The one-dimensional soft-Coulomb model of [He–H–H–He]³⁺

Three electrons on a continuous line repel by w(r) = 1/√(r² + 1), in atomic units. Fixed nuclei of charges 2, 1, 1 and 2 at x = −4.5, −1.5, 1.5 and 4.5 attract each with v(x) = −2/√((x + 4.5)² + 1) − 1/√((x + 1.5)² + 1) − 1/√((x − 1.5)² + 1) − 2/√((x − 4.5)² + 1). E is the lowest doublet, and E′ the lowest quartet. Nuclear repulsion is not included.

Bounds, including those on v, orbital energies and Onsager's cost, are rounded outwards (lower ones down, upper ones up). Gaps and the percentage recovered come from the printed numbers.

Cutting the line at ±11 with Neumann conditions can only lower E, and v ≥ −0.618 outside. With one, two or three electrons out there, their repulsion dropped and the rest bounded as below, the energy is at least −4.384 − 0.618 = −5.002, −2.264 − 2 × 0.618 = −3.500 or −3 × 0.618 = −1.854. So a lower bound for |x| < 11 holds on the whole line, up to −5.002.

At the nuclei, v(1.5) = −2/√37 − 1/√10 − 1 − 2/√10 = −2.277 and v(4.5) = −2/√82 − 1/√37 − 1/√10 − 2 = −2.701. Inside the cuts, orbitals 1 to 5 have energies of at least −2.264, −2.254, −2.012, −1.827, −1.502. Dropping w gives E ≥ −2 × 2.264 − 2.254 = −6.782.

Onsager: w is positive definite, so the three electrons with countercharges 0.9, 0.5, 0.5 and 0.9 at −4.5, −1.5, 1.5 and 4.5 have energy ≥ 0, self-terms included. In place of their repulsion, v becomes −1.1/√((x + 4.5)² + 1) − 0.5/√((x + 1.5)² + 1) − 0.5/√((x − 1.5)² + 1) − 1.1/√((x − 4.5)² + 1), at a cost of ½(3 + 0.9² + 0.5² + 0.5² + 0.9²)w(0) + 1.15w(3) + 0.9w(6) + 0.81w(9) ≤ 3.162. The new levels inside the cuts give E ≥ −2 × 1.177 − 1.156 − 3.162 = −6.672, recovering 13% of w's effect (about 0.841).

A preliminary trial state gives E ≤ −5.94. Bazley's inequality w ≥ P[P(w + c)⁻¹P]⁻¹P − c holds for any projection P and shift c > 0. If P keeps the orbital products with energy under the cutoff −5.94 + 3c, all others stay at or above −5.94, and a finite matrix gives the bound. Projected singly, the pairs in the orbitals (1,1,2), even or odd under exchange, would trade means for harmonic means:
pair | number | ⟨w⟩ | 1/⟨1/(w + 0.1)⟩ − 0.1
(1,1) even | 1 | 0.402 | 0.250
(1,2) odd | 1.5 | 0.409 − 0.271 ≈ 0.138 | 0.132
(1,2) even | 0.5 | 0.409 + 0.271 ≈ 0.680 | 0.593
First order is about −6.782 + 0.402 + 1.5 × 0.138 + 0.5 × 0.680 ≈ −5.833. The cutoff −5.64 keeps 32 doublets and gives −5.946. The best trial state's main configurations in the first eight orbitals have these uncertified weights.
orbitals | energy | in that matrix's lowest state | in the best trial state
(1,1,2) | −2 × 2.264 − 2.254 = −6.782 | 0.7120 | 0.6848
(1,2,3) | −2.264 − 2.254 − 2.012 = −6.530 | 0.2009 | 0.2188
(2,3,3) | −2.254 − 2 × 2.012 = −6.278 | 0.0421 | 0.0451
(1,3,4) | −2.264 − 2.012 − 1.827 = −6.103 | 0.0177 | 0.0195
(1,2,5) | −2.264 − 2.254 − 1.502 = −6.020 | 0.0125 | 0.0140
(1,1,4) | −2 × 2.264 − 1.827 = −6.355 | 0.0068 | 0.0058
(2,4,4) | −2.254 − 2 × 1.827 = −5.908 | 0.0028 | 0.0033
all others | – | 0.0052 | 0.0087

Rayleigh–Ritz with walls at ±11 gives upper bounds, and gaps are relative to w's effect, 0.841.
c | cutoff | Neumann states | lower | upper | gap | time
0.1 | −5.64 | 32 | −5.9451 | −5.9375 | 0.90% | 30 ms
0.3 | −5.04 | 86 | −5.9422 | −5.9402 | 0.24% | 40 ms
0.7 | −3.84 | 314 | −5.94126 | −5.94080 | 0.055% | 90 ms
1.5 | −1.44 | 1263 | −5.940989 | −5.940920 | 0.0082% | 0.85 s
So −5.940989 ≤ E ≤ −5.940920. The trial state has ⟨Σw⟩ ≈ 0.723 and largest natural occupations 1.715, 0.992, 0.272, 0.016, with 1.01, 0.49, 0.49 and 1.01 electrons nearest to x = −4.5, −1.5, 1.5 and 4.5.

The same method encloses the other state.
state | bound without w (inside the cuts) | main orbitals and weight | lower | upper | minus E
lowest quartet | −6.530 | (1,2,3), 97% | −5.879037 | −5.879023 | [0.061883, 0.061966]

Moving the four nuclei gives:
spacings | nuclear repulsion | that plus E | E′ − E
2, 2, 2 | 5w(2) + 4w(4) + 4w(6) = 3.8638 | [−3.14663, −3.14620] | [0.23059, 0.23120]
2.5, 2.5, 2.5 | 5w(2.5) + 4w(5) + 4w(7.5) = 3.1701 | [−3.22398, −3.22368] | [0.11706, 0.11744]
3, 3, 3 | 5w(3) + 4w(6) + 4w(9) = 2.6804609 | [−3.260529, −3.260459] | [0.061883, 0.061966]
3.5, 3.5, 3.5 | 5w(3.5) + 4w(7) + 4w(10.5) = 2.3185 | [−3.28441, −3.28404] | [0.03450, 0.03494]
4.5, 4.5, 4.5 | 5w(4.5) + 4w(9) + 4w(13.5) = 1.8219 | [−3.32072, −3.32044] | [0.01266, 0.01298]
The total falls at each step outwards.